Ten spin-polarized electrons on Haldane's sphere at 2l = 15 with gate-screened repulsion

N = 10 spin-polarized electrons share the 16 orbitals of one Landau level on a sphere, a finite shell with l = 15/2. That is the value 2l = (3/2) N of the conjugate Laughlin ν = 2/3 state. With n_m the number of pairs of angular momentum 2l − m (m odd), and Haldane's pseudopotentials V_m as coefficients,
H = 0.2647 n₁ + 0.1184 n₃ + 0.0766 n₅ + 0.0579 n₇ + 0.0479 n₉ + 0.0422 n₁₁ + 0.0392 n₁₃ + 0.038 n₁₅.
These are the rounded values for 1/r − 1/√(r² + 16) (in units of e²/εℓ) in the n = 0 Landau level, with r the chord in magnetic lengths ℓ and radius √(15/2). There is no neutralizing background. Bound the ground-state energy E.

Bounds are rounded outwards (lower ones down, upper ones up), and the certificate's constant down. Gaps come from the printed numbers, and the shares of the excess are rounded to sum to 100%.

The 8 numbers n_m ≥ 0 sum to 45. Spread evenly over the pair states they give 5.4246, the mean energy of all 8,008 states. The occupations 0111110000111110 of the L_z orbitals give E ≤ 5.0598. An unrestricted determinant (50 ms) gives E ≤ 4.9984. The best vector in 338 occupation states (20 ms) gives E ≤ 4.8568. Gaps to the best upper bound are given as shares of the 0.5678 gained below that mean.

Minimizing ⟨H⟩ over mean n_m, under conditions that every state obeys, bounds E from below. The rank-k density multipole has the square G_k = 10 + 2 Σ R_k(m) n_m ≥ 0, where the 6j symbol in R_k(m) = 16(−1)^m{15/2 15/2 15−m; 15/2 15/2 k} makes it a polynomial in x = (15 − m)(16 − m)/127.5 − 1: R₁ = x, R₂ = (255 x² + 2 x − 85)/168. The six holes form h_m = n_m − (1/4) w_m ≥ 0 pairs in a channel of w_m states, so n₁ ≥ 29/4, n₃ ≥ 25/4, n₅ ≥ 21/4 and so on.
With G₁ alone, the minimum 3.5833 has n₃ = 75/23 and n₅ = 960/23, where R₁ ≈ 0.224, −0.137 and G₁ = 0. Dually, with rounded multipliers, every V_m ≥ 0.0924 + 0.1159 R₁, and Σ R_k n_m ≥ −5, so E ≥ 45·0.0924 − 5·0.1159 ≥ 3.5785.
With G₁ and G₂ alone, the minimum 4.2108 has n₃ ≈ 27.72, n₅ ≈ 7.06 and n₁₅ = 225/22, where R₂ ≈ −0.427, −0.479, 1.000 and G₁ = G₂ = 0. Dually, again with rounded multipliers, every V_m ≥ 0.1100 + 0.1104 R₁ + 0.0383 R₂, so E ≥ 45·0.1100 − 5·0.1487 ≥ 4.2065.
With G₁, …, G₃ alone, the minimum 4.6265 has n₁ ≈ 4.13, n₃ ≈ 22.56, n₉ ≈ 15.81 and n₁₁ ≈ 2.50, where R₃ ≈ −0.282, −0.334, 0.268, −0.221 and G₁ = G₂ = G₃ = 0.
With G₁, …, G₄ alone, the minimum 4.6323 has n₁ ≈ 4.21, n₃ ≈ 22.33, n₇ ≈ 0.0200, n₉ ≈ 17.40 and n₁₅ ≈ 1.04, where R₄ ≈ −0.470, 0.162, −0.156, −0.441, 1.000 and G₁ = G₂ = G₃ = G₄ = 0.
Each row gives the bound, and the multipole that its minimum violates most, both from unrounded n_m.
conditions | E ≥ | gap | worst multipole | time
G_k, k ≤ 1 | 3.5833 | 224% | G₂ = −33 | <1 ms
G_k, k ≤ 2 | 4.2108 | 114% | G₉ = −27 | <1 ms
G_k, k ≤ 3 | 4.6265 | 41% | G₇ = −9.7 | <1 ms
G_k, k ≤ 4 | 4.6323 | 40% | G₇ = −15 | <1 ms
G_k, k ≤ 5 | 4.6323 | 40% | G₇ = −15 | <1 ms
G_k, k ≤ 6 | 4.6323 | 40% | G₇ = −15 | <1 ms
G_k, k ≤ 8 | 4.6746 | 32% | G₉ = −3.5 | 1 ms
G_k, k ≤ 10 | 4.7090 | 26% | all ≥ 0 | 2 ms
all G_k, holes | 4.8244 | 5.7% | all ≥ 0 | 3 ms
Onsager's choice, subtracting the potential's own multipole expansion, gives 3.6477 (gap 213%).

A rounded certificate for the full linear program subtracts
0.0526 G₁ + 0.0167 G₂ + 0.0023 G₁₀ + 0.0026 G₁₁ + 0.0819 h₁ + 0.0024 h₉ + 0.0022 h₁₁
from H, leaving the constant −0.135475 and pair energies ≥ 0.110187. So E ≥ 45·0.110187 − 0.135475 ≥ 4.8229. The best trial state's excess of 0.0339 over that sits, by unrounded values, in G₂ (31%), G₁₁ (25%), G₁₀ (17%), h₉ (11%) and h₁₁ (8%), with the other 8% in smaller terms. The unrounded certificate, which isn't printed, proves the stronger 4.8244.

For cubic O, O†O + OO† has no three-body part, so it constrains the n_m too. Its positivity for O = a†a†a† (T1: 18 blocks up to 3×3, 20 ms) gives 4.8299 (gap 4.7%). Adding O = a†a†a (T2: 22 blocks up to 8×8, 50 ms) gives 4.8493 (gap 1.3%). In all, 4.8493 ≤ E ≤ 4.8568, with the lower bound from the run with T2, whose own certificate isn't printed.

The mean n_m at each optimum, and the structure factor from all the unrounded n_m (uncertified):
m | x | spread evenly | linear program | + T1, T2 | best trial
1 | 0.65 | 10.88 | 7.25 | 7.25 | 7.26
3 | 0.22 | 9.38 | 10.27 | 11.88 | 12.23
5 | −0.14 | 7.88 | 13.31 | 9.40 | 8.60
7 | −0.44 | 6.38 | 4.33 | 5.94 | 6.08
9 | −0.67 | 4.88 | 3.25 | 4.34 | 4.80
11 | −0.84 | 3.38 | 2.25 | 3.30 | 3.49
13 | −0.95 | 1.88 | 2.99 | 2.41 | 2.10
15 | −1.00 | 0.38 | 1.35 | 0.48 | 0.44
G_k/10 for k = 1, …, 12, linear program: 0, 0, 0.17, 1.69, 0.23, 0.52, 0.47, 0.93, 0.22, 0, 0, 0.40.
+ T1, T2: 0.00, 0.05, 0.33, 1.07, 0.77, 0.61, 0.47, 0.35, 0.28, 0.20, 0.29, 0.34.
Best trial: 0.00, 0.06, 0.36, 0.93, 0.90, 0.65, 0.42, 0.30, 0.24, 0.25, 0.32, 0.39.

Adding ⟨H⟩ ≤ 4.8569 (just above the upper bound) and extremizing each quantity proves that every ground state has 7.25 ≤ ⟨n₁⟩ ≤ 7.35, 11.56 ≤ ⟨n₃⟩ ≤ 12.44, 7.76 ≤ ⟨G₄⟩ ≤ 12.48 and G₁ ≤ 0.137. As L(L + 1) = 63.75 G₁, its angular momentum is L ≤ 2, out of a possible 30.